Is the CCSD density matrix that of any state? H₃PF⁺ with P–H at 2.4 Å, (8e, 8o)

The model geometry is C3v, with these bond lengths in Å: P–F 1.55; each P–H 1.40. Angle: H1–P–H2 110°. From there P–H1, P–H2 and P–H3 are set to 2.4 Å, the pieces moving rigidly. H is the Coulomb Hamiltonian of 8 electrons in the 8 natural orbitals of a ¹A′ CASSCF/cc-pVDZ solution, with 9 inner orbitals (7 a′, 2 a″) kept full. This finite model is defined by its integrals in double precision, and its lower bounds say nothing about the continuum.

Orbitals (Cs labels; main atomic weights):
1 (a′): σ(P–F); F 2p 66%, P 3s 20%
2 (a′): on P; P 3s 61%, P 3p 17%
3 (a′): σ(P–H1); P 3p 40%, H1 1s 38%
4 (a″): σ(P–H2, P–H3); H2/H3 1s 57%, P 3p 40%
5 (a′): σ*(P–H); H 1s 89%, P 3s 8%
6 (a′): σ*(P–H1); P 3p 53%, H1 1s 28%
7 (a″): σ*(P–H2, P–H3); P 3p 53%, H2/H3 1s 42%
8 (a′): σ*(P–F); P 3p 49%, F 2p 14%, non-valence 26%

The determinant Φ with occupations |22220000⟩ lies at −441.2243 hartree. E is H's lowest singlet eigenvalue, in millihartree (mEh) from there, and −E will be called the correlation energy. Which positivity conditions do the CCSD moments break, and does that take the CCSD energy below E?

Energy bounds are rounded outwards (lower ones down, upper ones up), and the Hartree–Fock, MP2, CCSD and CCSD(T) energies towards E. The bounds' gaps, and the percentages that follow, come from the printed numbers.

⟨H⟩ is linear in the one- and two-electron density matrices (the moments), so its minimum under conditions that every state obeys is a lower bound, here certified in interval arithmetic. The minimizing moments are called the optimum. With annihilators a, occupations n = a†a and their total N, ⟨B†B⟩ ≥ 0 for any linear combination B of monomials aa (D), a†a† (Q) or a†a (G). For aaa (T1) or a†aa (T2), the three-electron terms cancel in ⟨B†B + BB†⟩ ≥ 0. The moments are spin-invariant, and obey the sum rules ⟨X(N − 8)⟩ = ⟨XS_z⟩ = 0 for X = 1 or a†a.

Full CI (924 ¹A′ functions) gives a state Ψ with the leading weights |22220000⟩ 0.649, |22022000⟩ 0.057, |22202000⟩ 0.057, |22111010⟩ 0.050, |22201100⟩ 0.025, |22021100⟩ 0.025. Ψ proves E ≤ −193.053 and is numerically exact, so a lower bound's gap to that is its own slack. MP2, CCSD (iterated from the CISD amplitudes) and CCSD(T) are floating-point values for the same H, on the restricted Hartree–Fock solution that Φ relaxes to. Its HOMO–LUMO gap is 0.31 hartree. In mEh from Φ, it lies at −5.400, MP2 at −109.546, CCSD at −179.774 and CCSD(T) at −187.287.

The CCSD moments are symmetrized matrix elements between its left (Λ) and right states. They obey the sum rules and give its energy, but since the two states differ, squares need not be positive. Like the optima, they are uncertified. In this selection, n with no arrow counts both spins, and S is an orbital's spin.
rounded mean of | Ψ | CCSD | DQG+T1+T2 | DQG
n₁ | 1.983 | 1.984 | 1.983 | 1.979
n₂ | 1.937 | 1.939 | 1.934 | 1.904
n₃, n₄ | 1.651 | 1.724 | 1.650 | 1.662
n₅ | 0.433 | 0.335 | 0.432 | 0.421
n₆, n₇ | 0.163 | 0.139 | 0.165 | 0.175
n₈ | 0.018 | 0.018 | 0.019 | 0.021
a†₅↑a†₅↓a₃↓a₃↑ | −0.210 | −0.194 | −0.208 | −0.231
a†₆↑a†₆↓a₃↓a₃↑ | −0.126 | −0.131 | −0.128 | −0.163
a†₈↑a†₈↓a₁↓a₁↑ | −0.076 | −0.076 | −0.076 | −0.082
S₅·S₆ | −0.050 | −0.049 | −0.050 | −0.044
S₃·S₄ | −0.045 | −0.043 | −0.046 | −0.039

An eigenvalue is the least value of a condition's mean square over B with coefficients of norm 1. For the CCSD moments:
condition | eigenvalue | its operator B
D | −0.0022 | 0.69 a₆↓a₆↑ + 0.69 a₇↓a₇↑ − 0.14 a₅↓a₅↑ + 0.11 a₃↓a₃↑ + 0.11 a₄↓a₄↑ + …
Q | −0.0011 | 0.69 a†₂↑a†₃↓ − 0.69 a†₂↓a†₃↑ − 0.10 a†₃↑a†₃↓ + 0.10 a†₄↑a†₄↓ + …
G | −0.0014 | 0.59 a†₂↑a₅↓ − 0.55 a†₃↑a₆↓ − 0.55 a†₄↑a₇↓ + 0.14 a†₆↑a₃↓ + 0.14 a†₇↑a₄↓ + …
T1 | −0.00076 | 0.64 a₇↑a₄↓a₄↑ − 0.41 a₆↑a₄↑a₃↓ + 0.29 a₆↓a₄↑a₃↑ − 0.24 a₅↓a₄↑a₂↑ − 0.21 a₇↑a₂↓a₂↑ + …
T2 | −0.0072 | 0.34 n₆↓a₅↑ + 0.34 n₇↓a₅↑ + 0.30 n₅↓a₅↑ + 0.19 a†₅↓a₃↓a₃↑ + 0.19 a†₅↓a₄↓a₄↑ + …

CCSD violates D, for example on orbitals 3 [σ(P–H1)], 4 [σ(P–H2, P–H3)], 6 [σ*(P–H1)] and 7 [σ*(P–H2, P–H3)]. Take B₁ = a₄↑a₃↑ and B₂ = a₇↑a₆↑.
rounded mean of | Ψ | CCSD
B₁†B₁ = n₃↑n₄↑ | 0.67895 | 0.72459
B₂†B₂ = n₆↑n₇↑ | 0.00645 | 0.00077
B₁†B₂ = a†₃↑a†₄↑a₇↑a₆↑ | −0.02644 | −0.02475
In the last column the cross term's size exceeds the Cauchy–Schwarz limit √(0.72459×0.00077) = 0.02362. For B = B₁ + 25B₂, ⟨B†B⟩ = 0.72459 + 625×0.00077 − 50×0.02475 = −0.03166, against 3.38820 in Ψ.

CCSD violates Q, for example on orbitals 2 [on P], 3 [σ(P–H1)], 5 [σ*(P–H)] and 6 [σ*(P–H1)]. Take B₁ = a†₅↑a†₆↑ and B₂ = a†₂↑a†₃↑.
rounded mean of | Ψ | CCSD
B₁†B₁ = (1−n₅↑)(1−n₆↑) = 1 − n₅↑ − n₆↑ + n₅↑n₆↑ | 0.71774 | 0.76422
B₂†B₂ = (1−n₂↑)(1−n₃↑) = 1 − n₂↑ − n₃↑ + n₂↑n₃↑ | 0.00516 | 0.00086
B₁†B₂ = a₆↑a₅↑a†₂↑a†₃↑ = a†₂↑a†₃↑a₆↑a₅↑ | 0.02690 | 0.02660
In the last column the cross term's size exceeds the Cauchy–Schwarz limit √(0.76422×0.00086) = 0.02564. For B = B₁ − 25B₂, ⟨B†B⟩ = 0.76422 + 625×0.00086 − 50×0.02660 = −0.02828, against 2.59774 in Ψ.

CCSD violates G, for example on orbitals 2 [on P], 3 [σ(P–H1)], 5 [σ*(P–H)] and 6 [σ*(P–H1)]. Take B₁ = a†₆↑a₂↓, B₂ = a†₃↑a₅↓ and B₃ = a†₂↑a₆↓.
rounded mean of | Ψ | CCSD
B₁†B₁ = n₂↓(1−n₆↑) = n₂↓ − n₂↓n₆↑ | 0.90062 | 0.91105
B₂†B₂ = (1−n₃↑)n₅↓ = n₅↓ − n₃↑n₅↓ | 0.11552 | 0.08001
B₃†B₃ = (1−n₂↑)n₆↓ = n₆↓ − n₂↑n₆↓ | 0.01368 | 0.01092
B₁†B₂ = a†₂↓a₆↑a†₃↑a₅↓ = −a†₂↓a†₃↑a₆↑a₅↓ | −0.06876 | −0.07104
B₁†B₃ = a†₂↓a₆↑a†₂↑a₆↓ = −a†₂↑a†₂↓a₆↓a₆↑ | 0.05252 | 0.05085
B₂†B₃ = a†₅↓a₃↑a†₂↑a₆↓ = −a†₂↑a†₅↓a₆↓a₃↑ | −0.02924 | −0.02860
For B = B₁ − 10B₂ − 30B₃, the last column gives ⟨B†B⟩ = 0.91105 + 100×0.08001 + 900×0.01092 + 20×0.07104 − 60×0.05085 − 600×0.02860 = −0.05015, against 5.44462 in Ψ.

The lower bounds L are:
conditions | L | gap over −E | seconds
DQ | −638.233 | 231% | 0.7
DQG | −213.043 | 10% | 0.8
DQG+T1 | −199.025 | 3.1% | 1.6
DQG+T1+T2 | −194.172 | 0.58% | 11
Each comes with an identity ⟨H⟩ − L = a sum of squares, which holds for any moments that obey the sum rules. Split by condition, the certificates found give, in mEh:
certificate | moments | D | Q | G | T1 | T2 | rounding | ⟨H⟩ − L
DQ | Ψ | 223.626 | 221.553 | – | – | – | 0.001 | 445.180
DQ | CCSD | 232.138 | 226.321 | – | – | – | 0.000 | 458.459
DQG | Ψ | 3.767 | 5.501 | 10.721 | – | – | 0.001 | 19.990
DQG | CCSD | 7.282 | 7.021 | 18.966 | – | – | 0.000 | 33.269
DQG+T1 | Ψ | 0.350 | 0.919 | 1.577 | 3.125 | – | 0.001 | 5.972
DQG+T1 | CCSD | 2.012 | 1.497 | 5.290 | 10.452 | – | 0.000 | 19.251
DQG+T1+T2 | Ψ | 0.098 | 0.053 | 0.118 | 0.237 | 0.612 | 0.001 | 1.119
DQG+T1+T2 | CCSD | 1.132 | 0.107 | 1.220 | 1.795 | 10.144 | 0.000 | 14.398

CCSD is at least 13.279 mEh above E (about 6.9% of −E), although no state has its moments. CCSD(T) is at least 5.766 mEh above E (about 3.0% of −E). MP2 is at least 83.507 mEh above E (about 43% of −E).